Free energy of the spin-½ Heisenberg antiferromagnet in a field on the square lattice at T = 5

The infinite square lattice has a site at each integer (x,y). Bonds join sites that differ by (1,0) or (0,1). Each site has Pauli matrices σ = (X, Y, Z), and H is the sum of σᵢ·σⱼ over bonds and −4 Zᵢ over sites. Bound f = −T ln tr e^(−H/T) per site.

Bounds are rounded outwards (lower ones down, upper ones up). Gaps and their scale Δ come from the printed numbers, and Δ is rounded up.

Cover the lattice with copies of a tile of N sites. The product of their Gibbs states gives Nf ≤ −T ln tr e^(−H_tile/T) + ⟨cut bonds⟩ (Gibbs–Bogoliubov). For a lower bound, put bonds related by H's symmetries in one class, and divide each coupling in the tile by the share of its class that the tiles keep. H is then the mean of that tiling's symmetric images, and as f is concave in H, Nf is at least the scaled tile's free energy.

The tile 1 = (0,0), 2 = (0,1), repeated by (1,0) and (0,2), has these levels, with Sᶻ = ΣZᵢ/2.
total spin 0: −3
total spin 1: 1
These are without the field, which adds −8 Sᶻ.
The trace is e^(7/5) + e^(3/5) + e^(−1/5) + e^(−9/5) ≈ 6.861, and the cut bonds add 0.964, so f ≤ −4.3326. Scaling 1–2 by 4 makes the trace e^(12/5) + e^(4/5) + e^(−4/5) + e^(−12/5) ≈ 13.789, so f ≥ −6.5597.

The tile 1 = (0,−1), 2 = (0,0), 3 = (0,1), repeated by (1,0) and (0,3), has these levels.
total spin 1/2: −4, 0
total spin 3/2: 2
These are without the field, which adds −8 Sᶻ.
The trace is e^(2) + e^(8/5) + e^(4/5) + e^(2/5) + 1 + … ≈ 17.87, and the cut bonds add 1.218, so f ≤ −4.3992. Scaling 1–2, 2–3 by 3 makes the trace e^(16/5) + e^(8/5) + e^(6/5) + e^(4/5) + e^(−2/5) + … ≈ 36.3135, so f ≥ −5.9870.

The tile 1 = (0,−1), 2 = (1,−1), 3 = (0,0), 4 = (1,0), repeated by (2,0) and (0,2), has these levels.
total spin 0: −8, 0
total spin 1: −4, 0 (×2)
total spin 2: 4
These are without the field, which adds −8 Sᶻ.
The trace is 2e^(12/5) + 3e^(8/5) + 2e^(4/5) + 3 + 2e^(−4/5) + … ≈ 45.768, and the cut bonds add 0.9335, so f ≤ −4.5461. Scaling 1–2, 1–3, 2–4, 3–4 by 2 makes the trace 2e^(16/5) + 4e^(8/5) + 5 + 3e^(−8/5) + e^(−16/5) + e^(−24/5) ≈ 74.53, so f ≥ −5.3891.

The tile 1 = (−1,−1), 2 = (0,−1), 3 = (−1,0), 4 = (0,0), 5 = (−1,1), 6 = (0,1), repeated by (2,0) and (0,3), has these levels.
total spin 0: the characteristic polynomial has the factor E³ + 15E² + 27E − 51, and the levels are −12.518, −5, −3.611, −1, 1.128
total spin 1: the characteristic polynomial has the factor E⁴ + 10E³ − 8E² − 138E + 7, and the levels are −9.241, −2 − √17, −5, −4.296, −3, 0.051, 1, −2 + √17, 3.486
total spin 2: −3, 1 (×2), 3, 5
total spin 3: 7
These are without the field, which adds −8 Sᶻ.
With them unrounded, the trace is e^(19/5) + e^(3.45) + e^(17/5) + 2e^(3) + e^(2.82) + … ≈ 311.76, and the cut bonds add 1.1320, so f ≤ −4.5965. Scaling 1–2, 1–3, 2–4, 3–4, 3–5, 4–6, 5–6 by 12/7 makes the trace e^(4.77) + e^(4.29) + e^(4.23) + e^(3.70) + e^(3.31) + … ≈ 534.08, so f ≥ −5.2338.

These are the bounds from the most compact tiles found, with times that leave out that search.
N | bonds kept | f ≥ | f ≤ | time
2 | 1 of 4 | −6.5597 | −4.3326 | 0.03 s
3 | 2 of 6 | −5.9870 | −4.3992 | 0.02 s
4 | 4 of 8 | −5.3891 | −4.5461 | 0.03 s
6 | 7 of 12 | −5.2338 | −4.5965 | 0.04 s
8 | 10 of 16 | −5.1666 | −4.6233 | 0.07 s
9 | 12 of 18 | −5.1207 | −4.6446 | 0.1 s
11 | 15 of 22 | −5.1042 | −4.6522 | 1 s
12 | 17 of 24 | −5.0688 | −4.6701 | 4 s

Now order the sites by y, then x. Give each a shield, a few earlier sites, and let h be its bonds to earlier sites plus its field. By strong subadditivity, f is at least the mean over sites of ⟨h⟩ − T[S(site and shield) − S(shield)]. Each term alone is at least −T ln λmax(R), where R is e^(−h/T) traced over the site.
(0,0) has the earlier neighbours (−1,0), (0,−1), and R has eigenvalues 2.334, 2.675, 3.091, 3.930. Its shield then grows by (1,−1), (2,−1), (3,−1), (−2,0).
So −5 ln(3.930) gives f ≥ −6.85. The Markov entropy decomposition instead minimizes that mean over density matrices that agree wherever their images under H's symmetries overlap, with shields grown to k sites. Its gap to the best tiling's f ≤ −4.6701 is given relative to Δ = 1.39, the most that the best lower bound lets f lie below −T ln 2.
k | unknown averages | f ≥ | gap/Δ | time
2 | 8 | −5.0111 | 25% | 0.08 s
3 | 23 | −4.8701 | 14% | 0.09 s
4 | 115 | −4.8616 | 14% | 0.3 s
5 | 481 | −4.8612 | 14% | 2 s
6 | 1621 | −4.8536 | 13% | 34 s

These are some uncertified averages in the density matrices that attain those bounds, with a dash where none of them holds the sites.
average | k = 2 | k = 3 | k = 6
⟨XX⟩ on (0,0), (1,0) | −0.256 | −0.207 | −0.194
⟨ZZ⟩ on (0,0), (1,0) | −0.070 | −0.033 | −0.026
⟨Z⟩ on (0,0) | 0.344 | 0.358 | 0.361
⟨ZZ⟩ on (0,0), (1,−1) | 0.290 | 0.179 | 0.169
⟨ZZ⟩ on (−1,0), (1,−1) | – | 0.015 | 0.121

For comparison, the high-temperature series −T ln 2 − 11T⁻¹ + 30T⁻² − (235/6)T⁻³ is no bound. It is set beside the bounds on f here.
T | k = 4 ≥ | tiles ≤ | series
20 | −14.345 | −14.299 | −14.343
10 | −7.785 | −7.692 | −7.771
5 | −4.862 | −4.670 | −4.779
5/2 | −3.839 | −3.433 | −3.840
5/4 | −3.744 | −3.026 | −10.520